The best order of 7 unequal ions in a linear harmonic trap

7 classical particles move on the x axis: 4 of kind A (charge q = 1, trap energy 2x²), 2 of kind B (charge q = 2, trap energy 0.5x²) and 1 of kind C (charge q = 3, trap energy 1.5x²). A pair at distance r adds qq′/r. Find the order in the ground state, and enclose its energy E₀.

Bounds, including the cost of other orders, are rounded outwards (lower ones down, upper ones up), and the closest rival's energy down and its slack up. Percentages come from the printed bounds.

Clusters first. Write each trap energy as kx²/2. The k total 21, so Lagrange's identity bounds the trap energy below by Σ_pairs kk′r²/42, and each pair can be minimized alone.
pair | number | energy | best r | minimum
AA | 6 | (8/21)r² + 1/r | 1.095 | 1.3700
AB | 8 | (2/21)r² + 2/r | 2.19 | 1.3700
AC | 4 | (2/7)r² + 3/r | 1.738 | 2.5892
BB | 1 | (1/42)r² + 4/r | 4.38 | 1.3700
BC | 2 | (1/14)r² + 6/r | 3.476 | 2.5892
So E₀ ≥ 36.08. The sum of a triple's three such pair energies has the minimum (certified as below) AAA 4.586 (×4), AAB 4.261 (×12), AAC 6.934 (×6), BAB 4.110 (×4), BAC 6.570 (×8), BCB 6.804 (×1). Each pair lies in 5 triples, and dividing the total by 5 gives E₀ ≥ 37.37. The 35 clusters of 4, divided by 10, give 38.73. The 21 clusters of 5, divided by 10, give 40.08.

In a fixed order each pair energy is convex in x′ − x, so it lies above its tangent at trial positions, a constant force qq′/r². The particles then decouple. With G the net force on one from the others, minimizing kx²/2 − Gx gives E ≥ E_trial − Σ (kx − G)²/(2k) for that whole order. Take BAAAACB at −2.53, −1.08, −0.54, −0.04, 0.47, 1.41, 3.07. For each later particle, a row gives the distance, the pair energy and the force on that particle.
B₁ | 1.45, 1.37931, 0.951 | 1.99, 1.00503, 0.505 | 2.49, 0.80321, 0.323 | 3, 0.66667, 0.222 | 3.94, 1.52284, 0.387 | 5.6, 0.71429, 0.128
A₂ | 0.54, 1.85185, 3.429 | 1.04, 0.96154, 0.925 | 1.55, 0.64516, 0.416 | 2.49, 1.20482, 0.484 | 4.15, 0.48193, 0.116
A₃ | 0.5, 2, 4 | 1.01, 0.9901, 0.98 | 1.95, 1.53846, 0.789 | 3.61, 0.55402, 0.153
A₄ | 0.51, 1.96078, 3.845 | 1.45, 2.06897, 1.427 | 3.11, 0.64309, 0.207
A₅ | 0.94, 3.19149, 3.395 | 2.6, 0.76923, 0.296
C₆ | 1.66, 3.61446, 2.177
particle | G | kx | slack
B₁ | −2.516 | −2.53 | 9.8×10⁻⁵
A₂ | −4.419 | −4.32 | 0.0012
A₃ | −1.988 | −2.16 | 0.0037
A₄ | −0.231 | −0.16 | 0.00063
A₅ | 1.772 | 1.88 | 0.0015
C₆ | 4.305 | 4.23 | 0.00094
B₇ | 3.077 | 3.07 | 2.5×10⁻⁵
The rows' pair energies sum to 6.09135 + 5.1453 + 5.08258 + 4.67284 + 3.96072 + 3.61446, and the trap adds 14.25605. The minimum for BAAAACB is therefore in [42.8152, 42.8233].

trial for BAAAACB | lower | upper | gap/E₀
equal spacing 0.9 from −2.6, matched to the equilibrium | 8 | 50 | 98%
equilibrium rounded to 0.1 | 42.57 | 42.87 | 0.70%
equilibrium rounded to 0.01 | 42.8152 | 42.8233 | 0.019%
equilibrium rounded to 0.001 | 42.822435 | 42.822464 | 6.8×10⁻⁵%
Measured from the final upper bound, the cluster bounds leave 16%, 13%, 9.6% and 6.4%.

The closest rival, BBAAAAC, taken at −3.2, −1.8, −0.8, −0.3, 0.2, 0.7, 1.8, has the unbalanced forces 0.03, −0.331, −0.341, 0.646, −0.299, 0.617, 0.078, so it can't go below its energy less its slack, 43.452 − 0.182 = 43.27. Certifying all 54 orders (up to reflection) at their equilibria, in interval arithmetic, took 0.09 s. The table has the lowest 14 and the highest two.
rank | order | spacings | E, at least
1 | BAAAACB | 1.44, 0.55, 0.50, 0.51, 0.95, 1.66 | 42.822459
2 | BBAAAAC | 1.38, 1.03, 0.53, 0.49, 0.52, 1.09 | 43.428
3 | BAAACAB | 1.45, 0.54, 0.49, 0.76, 0.74, 1.46 | 45.89
4 | BAAAABC | 1.44, 0.54, 0.49, 0.49, 0.77, 1.13 | 46.45
5 | BAACAAB | 1.46, 0.54, 0.71, 0.71, 0.54, 1.46 | 46.77
6 | BABAAAC | 1.41, 0.61, 0.68, 0.49, 0.51, 1.08 | 47.48
7 | ACAAABB | 0.73, 0.80, 0.49, 0.52, 1.04, 1.37 | 47.93
8 | AAAACBB | 0.55, 0.49, 0.49, 0.83, 1.30, 1.32 | 48.08
9 | BAAABAC | 1.44, 0.53, 0.48, 0.62, 0.61, 1.06 | 48.61
10 | ABAAACB | 0.59, 0.73, 0.49, 0.50, 0.95, 1.65 | 48.81
11 | BAABAAC | 1.44, 0.52, 0.58, 0.60, 0.51, 1.08 | 48.88
12 | AACAABB | 0.54, 0.69, 0.73, 0.52, 1.05, 1.36 | 49.78
13 | AAACABB | 0.54, 0.49, 0.72, 0.74, 1.06, 1.35 | 49.86
14 | AAAABCB | 0.55, 0.48, 0.48, 0.68, 1.04, 1.60 | 50.53
53 | AABCBAA | 0.49, 0.52, 0.85, 0.85, 0.52, 0.49 | 66.40
54 | AABBCAA | 0.48, 0.51, 0.73, 0.85, 0.63, 0.50 | 66.63
The first equilibrium's energy is at most 42.822460. So 42.822459 ≤ E₀ ≤ 42.822460, and the ground state is BAAAACB. Any inequivalent order costs at least 0.60 more, about 1.4% of E₀.